Relaxation rate of a facilitated spin chain with a softened constraint

In equilibrium the sites of an infinite chain independently hold 0 or 1, with probabilities 9/25 and 16/25. Site i is redrawn at rate 1 if all of {i − 1, i + 1} are 1, and at rate 1/100 otherwise. Bound the generator's gap Δ.

All bounds are rounded outwards (lower ones down, upper ones up). The percentage width comes from the printed bounds, as does the percentage after “at least”, which is rounded down.

Minus the generator is H = Σhᵢ, where hᵢ = g(1 − average over site i), and the rate g depends on the context, which is written with a dot for that site. Comparison with independent sites gives Δ ≥ 1/100.

On 2 free sites (in parentheses) between fixed ones, the nonzero blocks of H are
0(00,01,10,11)0: [[32,−16,−16,0], [−9,25,0,−16], [−9,0,25,−16], [0,−9,−9,18]]/2500, eigenvalues 0, 1/100 (×2), 1/50
0(00,01,10,11)1 (and 1 more with this spectrum): [[32,−16,−16,0], [−9,25,0,−16], [−9,0,1609,−1600], [0,−9,−900,909]]/2500, eigenvalues 0, 1/100, 0.0164, 1.00
1(00,01,10,11)1: [[32,−16,−16,0], [−9,1609,0,−1600], [−9,0,1609,−1600], [0,−900,−900,1800]]/2500, characteristic polynomial x(2500x − 1609)(2500x² − 3441x + 50), eigenvalues 0, 0.0147, 0.644, 1.36

On 3 free sites, the slowest blocks of H are
0(000,001,010,011,100,101,110,111)0: [[48,−16,−16,0,−16,0,0,0], [−9,41,0,−16,0,−16,0,0], [−9,0,41,−16,0,0,−16,0], [0,−9,−9,34,0,0,0,−16], [−9,0,0,0,41,−16,−16,0], [0,−9,0,0,−9,1618,0,−1600], [0,0,−9,0,−9,0,34,−16], [0,0,0,−9,0,−900,−9,918]]/2500, eigenvalues 0, 1/100 (×2), 0.0144, 1/50 (×2), 0.0283, …
0(000,001,010,011,100,101,110,111)1 (and 1 more with this spectrum): [[48,−16,−16,0,−16,0,0,0], [−9,41,0,−16,0,−16,0,0], [−9,0,1625,−1600,0,0,−16,0], [0,−9,−900,925,0,0,0,−16], [−9,0,0,0,41,−16,−16,0], [0,−9,0,0,−9,1618,0,−1600], [0,0,−9,0,−9,0,1618,−1600], [0,0,0,−9,0,−900,−900,1809]]/2500, eigenvalues 0, 1/100, 0.0139, 0.0181, 0.0254, …

A short certificate, checked exactly, is M = {h₁,h₂} + ΣᵢΣ_P aᵢ(P) g(P) Pᵢ ≥ 0, where h = Σg(P) P, with one projector P for each context:
context | g | a₁, a₂ | g − Σa
0·0 | 1/100 | −0.001, −0.001 | 0.012
0·1 | 1/100 | 0.001, −0.003 | 0.012
1·0 | 1/100 | −0.003, 0.001 | 0.012
1·1 | 1 | 0.5, 0.488 | 0.012
The anticommutators have total weight 1 at distance 1, as in H², and farther terms commute and have products ≥ 0. So the translates of M add up to at most H² − 0.012H, and Δ ≥ 0.012.

Upper bounds. A test function Σₓe^(ikx)uₓ gives Δ ≤ f/S, its Dirichlet form over its variance, per site. Below, [w] is 1 where the string w occurs and 0 elsewhere. For u = [00] at k = 0, f sums probability × rate × |change|² over one direction of each move that contributes: 0(1→0)0 1296/15625 × 9/2500 × 4; 0(1→0)1 2304/15625 × 9/2500 × 1; 1(1→0)0 2304/15625 × 9/2500 × 1. S is the Fourier sum of the covariances at all distances, and both come from unrounded values. The best few distinct bounds from each length of string, with k the best multiple of π/2 or π/3 for each u:
u | mean | covariance at distance 0, 1, … | k | S | f | Δ ≤
[0] | 9/25 | 144/625 | 0 | 144/625 | 0.0957 | 0.416
[00] | 81/625 | 0.113, 0.0299 | 0 | 67392/390625 | 22032/9765625 | 17/1300
[11] | 256/625 | 0.242, 0.0944 | π | 20736/390625 | 10368/9765625 | 1/50
[000] | 729/15625 | 0.0445, 0.0146, 0.00387 | 0 | 0.08146 | 0.001403 | 0.0173
[001] | 0.0829 | 0.0761, −0.00688, −0.00688 | π/3 | 0.0761 | 0.00124 | 0.0163
[1001] | 0.0531 | 0.0503, −0.00282, −0.00282, 0.00159 | 2π/3 | 0.05907 | 0.001093 | 0.0186
[00001] | 0.0107 | 0.0106, −0.000116, −0.000116, −0.000116, … | 0 | 0.009710 | 0.0002378 | 0.0245
[000001] | 0.00387 | 0.00385, −0.0000150, −0.0000150, −0.0000150, … | 0 | 0.003705 | 0.0001101 | 0.0298
Optimizing u on 2, 3, 7, 9 sites (2, 4, 64, 256 parameters, 0.5 s) gives Δ ≤ 0.013061, 0.0129643, 0.0129633, 0.0129633 at k = 0.

Lower bounds. Let εₘ be the least nonzero level of m consecutive terms with the worst fixed boundary. Terms more than 1 apart commute, so their products are ≥ 0, and ‖h‖ ≤ 1. Squaring the block and adding its translates, as Knabe did, then gives Δ ≥ (mεₘ − 1)/(m − 1), which no length below makes positive. More flexibly, a semidefinite program makes Σᵢⱼhᵢhⱼ/(m − |i − j|) − γΣhᵢ/m + Y⊗1 − 1⊗Y ≥ 0 on the block, where Y acts on the excited states of m − 1 terms, within each class of strings that they connect. Over all translates Y cancels and only distant products are missing, so H² ≥ γH and Δ ≥ γ.
m | largest matrix | εₘ ≥ | that boundary | unknowns in Y | γ | seconds
2 | 4 | 1/100 | 0…0 | 4 | 0.01264 | 0.02
3 | 8 | 1/100 | 0…0 | 24 | 0.012952 | 0.02
4 | 16 | 1/100 | 0…0 | 112 | 0.0129609 | 0.03
5 | 32 | 1/100 | 0…0 | 480 | 0.0129628 | 0.1
6 | 64 | 1/100 | 0…0 | – | not run | 0.01
7 | 128 | 0.0099999 | 0…0 | – | not run | 0.03
8 | 256 | 0.0099999 | 0…0 | – | not run | 0.1

What mattered at m = 5. Each version of that inequality is limited by a worst block state (uncertified), whose products at distance 0, 1, … add up to about the best γ, in units of its energy. With Y = 0 it has 50, ≈0, ≈0, ≈0, 50% of its energy on successive terms (averaged over degenerate states), whereas Y forces equal shares.
version | % of its energy in the leading contexts | products by distance | γ
Y = 0 | 0·0: 36, 0·1: 32, 1·0: 32 | 0.0100, ≈0, ≈0, ≈0, ≈0 | 0.00999
no products beyond distance 1 | 0·0: 38, 0·1: 31, 1·0: 31, the rest: <1 | 0.0112, 0.0015 | 0.01271
full | 0·0: 46, 0·1: 27, 1·0: 27, the rest: <1 | 0.0112, 0.0017, 0.0001, ≈0, ≈0 | 0.0129628

So 0.0129628 ≤ Δ ≤ 0.0129633, a width of 0.0039% of the upper bound. The level ε₈ ≤ 0.0100001, with 50, ≈0, ≈0, ≈0, ≈0, ≈0, ≈0, 50% of its energy on successive terms (averaged over its degenerate states), lies at least 22% below Δ: the ends put it inside the bulk gap.